Counting the bound states of the exponential well

In the continuum in three dimensions, H = −∇² + V(r) (ħ = 1, mass ½), with V(r) = −120e^(−r). For E = 0, −10 and −30, limit the number N(ℓ) of levels below E with angular momentum ℓ, and the total Σ(2ℓ + 1)N(ℓ).

Limits and their constants are rounded outwards to the digits shown (lower ones down, upper ones up), before being turned into whole counts. The tables' limits and the percentages come from the printed numbers.

In t = ln r, N(ℓ) counts the levels of −d²/dt² − q below −λ², where λ = ℓ + ½ and q = r²(E − V). At E = 0, q = 120r²e^(−r), which peaks at r ≈ 2.0. As q ≤ 64.97 ≤ 8.5², only ℓ ≤ 7 can count (Hardy). Each nodal interval needs its own share of ∫q₊^p dt, where q₊ = max(q, 0) (Bargmann for p = 1, otherwise Glaser–Martin–Grosse–Thirring):
∫q₊ dt = 120, times 1/2, gives N ≤ 60.00/λ
∫q₊² dt = 5400, times 3/16, gives N ≤ 1013/λ³
∫q₊⁴ dt = 15946875, times 945/8192, gives N ≤ 1840000/λ⁷
∫√q₊ dt = 4√30 ≈ 21.909, times 2/π, gives N ≤ 13.95, as V is monotonic (Calogero–Cohn)
Solvable wells in t, with y ∝ r^b, give both limits. Pöschl and Teller's c + Ay/(1 + y)² has ⌈(√(A + b²/4) − 2√(λ² − c))/b − ½⌉ levels. A negative count means none. Interval arithmetic proves:
(a) Aimed at ℓ = 5, y = (r/1.9)^(5/4) allows q ≥ −86.72 + 600y/(1 + y)², so N ≥ ⌈19.102 − 8√(λ² + 86.72)/5⌉.
(b) Aimed at ℓ = 0, y = (r/1.6)² allows q ≥ −6.78 + 252y/(1 + y)², so N ≥ ⌈7.452 − √(λ² + 6.78)⌉.
(c) Aimed at ℓ = 5, y = (r/1.9)^(5/2) allows q ≤ 14.99 + 212y/(1 + y)², so N ≤ ⌈5.346 − 4√(λ² − 14.99)/5⌉ for λ² > 14.99.
(d) Aimed at ℓ = 0, y = (r/1.7)² allows q ≤ 0.1 + 292y/(1 + y)², so N ≤ ⌈8.059 − √(λ² − 0.1)⌉.
The table has the three integral limits that depend on λ, which are to be rounded down, and the lettered ones, which are to be rounded up. Then come the range that all the limits prove, Calogero and Cohn's included, and the true N from a validated node count.
ℓ | p=1 | p=2 | p=4 | (a) | (b) | (c) | (d) | proved | N
0 | 120 | 8110 | 236000000 | 4.18 | 4.80 | none | 7.68 | 5–8 | 7
1 | 40.0 | 301 | 108000 | 4.01 | 4.44 | none | 6.60 | 5–7 | 6
2 | 24.0 | 64.9 | 3020 | 3.67 | 3.84 | none | 5.58 | 4–6 | 5
3 | 17.2 | 23.7 | 286 | 3.18 | 3.08 | none | 4.58 | 4–5 | 4
4 | 13.4 | 11.2 | 49.3 | 2.55 | 2.25 | 3.52 | 3.58 | 3–4 | 3
5 | 10.91 | 6.09 | 12.1 | 1.79 | 1.36 | 2.23 | 2.57 | 2–3 | 2
6 | 9.24 | 3.69 | 3.76 | 0.93 | 0.44 | 1.17 | 1.57 | 1–2 | 2
7 | 8.00 | 2.41 | 1.38 | −0.03 | −0.49 | 0.21 | 0.57 | 0–1 | 1
The total, 168, is bracketed by 5 + 15 + 20 + 28 + 27 + 22 + 13 = 130 and 8 + 21 + 30 + 35 + 36 + 33 + 26 + 15 = 204. For ℓ ≤ 7, Bargmann alone allows 943, and all the integrals 427. Numerically, as λ rises from ½, N drops at λ ≈ 0.8079, 2.0992, 3.2900, 4.4174, 5.4998, 6.5481 and 7.5691. These have Σλ ≈ 30.2315 and Σλ³ ≈ 1012.35, which are 50% and 99.9% of their Lieb–Thirring limits, 60.00 and 1013.

At E = −10, q = 120r²e^(−r) − 10r², which peaks at r ≈ 1.4 and vanishes at 2.48. As q ≤ 38.48 ≤ 6.5², only ℓ ≤ 5 can count. The integrals are about 54.277, 1454.5, 1515400 and 12.894, so N ≤ 27.14/λ, 272.8/λ³, 174900/λ⁷ and 8.21.
Morse's c + A(2y − y²) has ⌈(√A − √(λ² − c))/|b| − ½⌉ levels.
(a) Aimed at ℓ = 4, y = (r/1.4)^(5/4) allows q ≥ −4.45 + 42(2y − y²), so N ≥ ⌈4.684 − 4√(λ² + 4.45)/5⌉.
(b) Aimed at ℓ = 0, y = (r/1.4)^(3/2) allows q ≥ −0.52 + 38(2y − y²), so N ≥ ⌈3.609 − 2√(λ² + 0.52)/3⌉.
(c) Aimed at ℓ = 4, y = (r/1.3)³ allows q ≤ 11.23 + 112y/(1 + y)², so N ≤ ⌈3.063 − 2√(λ² − 11.23)/3⌉ for λ² > 11.23.
(d) Aimed at ℓ = 0, y = (r/1.2)² allows q ≤ 160y/(1 + y)², so N ≤ ⌈5.845 − λ⌉.
ℓ | p=1 | p=2 | p=4 | (a) | (b) | (c) | (d) | proved | N
0 | 54.3 | 2190 | 22400000 | 2.94 | 3.02 | none | 5.35 | 4–6 | 4
1 | 18.1 | 80.9 | 10300 | 2.61 | 2.49 | none | 4.35 | 3–5 | 3
2 | 10.9 | 17.5 | 287 | 2.06 | 1.87 | none | 3.35 | 3–4 | 3
3 | 7.76 | 6.37 | 27.2 | 1.41 | 1.22 | 2.39 | 2.35 | 2–3 | 2
4 | 6.04 | 2.994 | 4.69 | 0.70 | 0.57 | 1.07 | 1.35 | 1–2 | 1
5 | 4.94 | 1.64 | 1.15 | −0.03 | −0.09 | 0.16 | 0.35 | 0–1 | 1
The total, 62, is bracketed by 4 + 9 + 15 + 14 + 9 = 51 and 6 + 15 + 20 + 21 + 18 + 11 = 91.

At E = −30, q = 30r²(4e^(−r) − 1), which peaks at r ≈ 0.84 and vanishes at 1.39. As q ≤ 15.39 ≤ 4.5², only ℓ ≤ 3 can count. The integrals are about 19.584, 206.96, 34189.6 and 7.5022, so N ≤ 9.792/λ, 38.81/λ³, 3944/λ⁷ and 4.78.
(a) Aimed at ℓ = 2, y = (r/0.84)^(5/4) allows q ≥ −5.63 + 21(2y − y²), so N ≥ ⌈3.166 − 4√(λ² + 5.63)/5⌉.
(b) Aimed at ℓ = 0, y = (r/0.84)^(3/2) allows q ≥ −0.56 + 15(2y − y²), so N ≥ ⌈2.081 − 2√(λ² + 0.56)/3⌉.
(c) Aimed at ℓ = 2, y = (r/0.76)³ allows q ≤ 2.3 + 56y/(1 + y)², so N ≤ ⌈2.045 − 2√(λ² − 2.3)/3⌉ for λ² > 2.3.
(d) Aimed at ℓ = 0, y = (r/0.67)^(5/2) allows q ≤ 0.18 + 72y/(1 + y)², so N ≤ ⌈2.931 − 4√(λ² − 0.18)/5⌉.
ℓ | p=1 | p=2 | p=4 | (a) | (b) | (c) | (d) | proved | N
0 | 19.6 | 311 | 505000 | 1.22 | 1.48 | none | 2.72 | 2–3 | 2
1 | 6.53 | 11.5 | 231 | 0.92 | 0.96 | none | 1.79 | 1–2 | 2
2 | 3.92 | 2.49 | 6.47 | 0.40 | 0.34 | 0.73 | 0.97 | 1 | 1
3 | 2.80 | 0.91 | 0.62 | −0.22 | −0.31 | −0.05 | 0.16 | 0 | 0
The total, 13, is bracketed by 2 + 3 + 5 = 10 and 3 + 6 + 5 = 14.